Twelve strictly correlated electrons in an exponential cloud with a Gaussian core

In continuous three-dimensional space, twelve electrons have a density ρ that is the sum of a part ∝ exp(−r²), holding 3, and a part ∝ exp(−0.4r), holding 9. Pairs at distance d repel with w = 1/d. V is the least mean repulsion of any plan, a joint distribution of the 12 positions with density ρ.

Bounds on V are rounded outwards (lower ones down, upper ones up), and percentages come from the printed numbers unless stated otherwise. Each ⟨1/r⟩_k is rounded up.

A simple plan puts electron k in the k-th concentric shell of unit charge, in a random direction. By Newton's theorem it sees the inner ones as central charges, so V ≤ Σ(k − 1)⟨1/r⟩_k ≤ 1·0.959 + 2·0.684 + 3·0.451 + 4·0.290 + 5·0.220 + 6·0.179 + 7·0.150 + 8·0.127 + 9·0.107 + 10·0.0876 + 11·0.0632 ≤ 11.7.

Upper bounds. The mean number N(r) within r is 1, 2, … at r = 0.865, 1.25, 1.76, 2.89, 4.05, 5.09, 6.14, 7.27, 8.58, 10.3, 12.9. Cut ρ into 2400 thin shells of equal weight, deal them into 200 equally likely configurations, optimize each one's angles and rotate it at random. Placing electrons at N(r) = t, 1 + t, 2 + t, … for 0 < t < 1 gives V ≤ 10.1116, the zigzag t, 2 − t, 2 + t, 4 − t, 4 + t, … gives 10.0535, and annealing the deal gives 10.0465 (10 s).

Lower bounds. Suppose w ≥ g = u(r) + u(r′) + Σ_{l≤L} K_l(r, r′) P_l(cos θ) at all radii and mutual angles θ, where each kernel K_l is positive semidefinite. Summed over all pairs and self-pairs, its term is a sum of squared multipole moments, which average at least those of ρ (zero for l > 0). So V ≥ 11∫ρu + ½∬ρρK₀ − ½Σ∫ρK_l(r, r). A semidefinite program finds g in 20 radial splines, and interval arithmetic checks it everywhere, lowering it slightly where needed. Gaps to the best plan are relative to its repulsion:
L | unknowns | V ≥ | gap | time | g at r = r′ = 5.1
0 | 210 | 8.2610 | 18% | 5 s | 0.098
1 | 420 | 9.8841 | 1.6% | 10 s | 0.137 + 0.053 cos θ
2 | 630 | 10.0220 | 0.24% | 13 s | 0.148 + 0.067 cos θ + 0.018 P₂
3 | 840 | 10.0350 | 0.11% | 14 s | 0.152 + 0.075 cos θ + 0.026 P₂ + 0.005 P₃
4 | 1050 | no gain | 0.11% | 13 s | 0.152 + 0.075 cos θ + 0.026 P₂ + 0.005 P₃
Terms of g under 0.0005 in size are left out.

So 10.0350 ≤ V ≤ 10.0465. What follows is uncertified. In the best plan, multipole fluctuations account for 7% of the unrounded gap (l = 1), 17% (l = 2) and 9% (l = 3). The rest is any other l, w − g on the plan's pairs, and discretization.

The bound's derivative approximates the Kantorovich potential v = δV/δρ; a trap −v would balance the repulsion. The last three columns are averages over the best plan, for an electron at r and for the count within r:
r | N(r) | ρ | v − v(18) | r² × outward force | distance to nearest neighbour | count's variance
0.46 | 0.20 | 0.46 | 2.93 | 0.11 | 1.7 | 0.16
0.7 | 0.61 | 0.35 | 2.79 | 0.31 | 1.6 | 0.24
1.2 | 1.88 | 0.14 | 2.46 | 0.96 | 1.6 | 0.58
1.8 | 3.06 | 0.032 | 2.09 | 1.80 | 1.9 | 0.21
3.1 | 4.16 | 0.0067 | 1.52 | 3.25 | 3.1 | 0.14
4.5 | 5.42 | 0.0038 | 1.14 | 4.58 | 4.2 | 0.24
5.7 | 6.59 | 0.0023 | 0.901 | 5.52 | 5.2 | 0.68
7 | 7.77 | 0.0014 | 0.708 | 6.37 | 6.3 | 0.31
8.6 | 9.01 | 0.00073 | 0.525 | 7.35 | 7.2 | 0.26
11 | 10.33 | 0.00028 | 0.325 | 8.47 | 9.0 | 0.62
15 | 11.44 | 5.7×10⁻⁵ | 0.108 | 9.55 | 12 | 0.25
18 | 11.77 | 1.7×10⁻⁵ | 0 | 9.92 | 15 | 0.18

How closely the rounded series for g follow w at r = r′ = 5.1 (rounded and not yet lowered, they can slightly exceed it):
θ | w | L = 1 | L = 2 | L = 4
15° | 0.751 | 0.188 | 0.229 | 0.252
30° | 0.379 | 0.183 | 0.217 | 0.235
45° | 0.256 | 0.174 | 0.200 | 0.211
60° | 0.196 | 0.164 | 0.179 | 0.184
75° | 0.161 | 0.151 | 0.158 | 0.159
90° | 0.139 | 0.137 | 0.139 | 0.139
105° | 0.124 | 0.123 | 0.123 | 0.124
120° | 0.113 | 0.111 | 0.112 | 0.113
150° | 0.101 | 0.091 | 0.101 | 0.102
180° | 0.098 | 0.084 | 0.099 | 0.098

Each program's dual is a relaxed pair distribution. In any plan 12 + 2⟨Σ_{i<j} P_l(cos θ)⟩ is a mean square, but these distributions need to keep it nonnegative only for l ≤ L:
l | L = 1 | L = 2 | L = 4 | plan
1 | 0.2 | 0.3 | 0.3 | 0.4
2 | −47 | 0.4 | 0.7 | 0.7
3 | 26 | −23 | 9 | 7
4 | 49 | 51 | 34 | 31
5 | −2.9 | −8 | 8 | 6
6 | −10 | 31 | 15 | 11

Some of the plan's configurations, as radii and angles from the outermost, with their repulsion before rounding:
21 at 0°, 8.9 at 119°, 8.4 at 89°, 7.7 at 88°, 7.5 at 84°, 6.6 at 166°, 5.3 at 45°, 2.9 at 32°, 1.9 at 109°, 1.9 at 105°, 1.3 at 126°, 0.36 at 20°: repulsion 9.96
17 at 0°, 10 at 105°, 9.9 at 103°, 7.4 at 97°, 7.0 at 178°, 5.9 at 80°, 4.2 at 45°, 4.0 at 43°, 1.7 at 121°, 1.6 at 120°, 1.2 at 102°, 0.53 at 28°: repulsion 10.1
15 at 0°, 11 at 107°, 9.7 at 95°, 8.0 at 170°, 6.6 at 98°, 5.6 at 86°, 4.3 at 48°, 3.6 at 39°, 2.3 at 133°, 1.5 at 125°, 0.98 at 86°, 0.65 at 58°: repulsion 10.1
14 at 0°, 13 at 110°, 8.9 at 88°, 8.7 at 162°, 6.4 at 98°, 5.5 at 86°, 4.5 at 56°, 3.1 at 33°, 2.9 at 142°, 1.3 at 123°, 0.92 at 86°, 0.74 at 67°: repulsion 10.1
14 at 0°, 13 at 110°, 9.0 at 89°, 8.8 at 165°, 6.0 at 92°, 5.9 at 92°, 4.4 at 54°, 3.1 at 33°, 2.8 at 142°, 1.4 at 124°, 0.83 at 77°, 0.80 at 76°: repulsion 10.1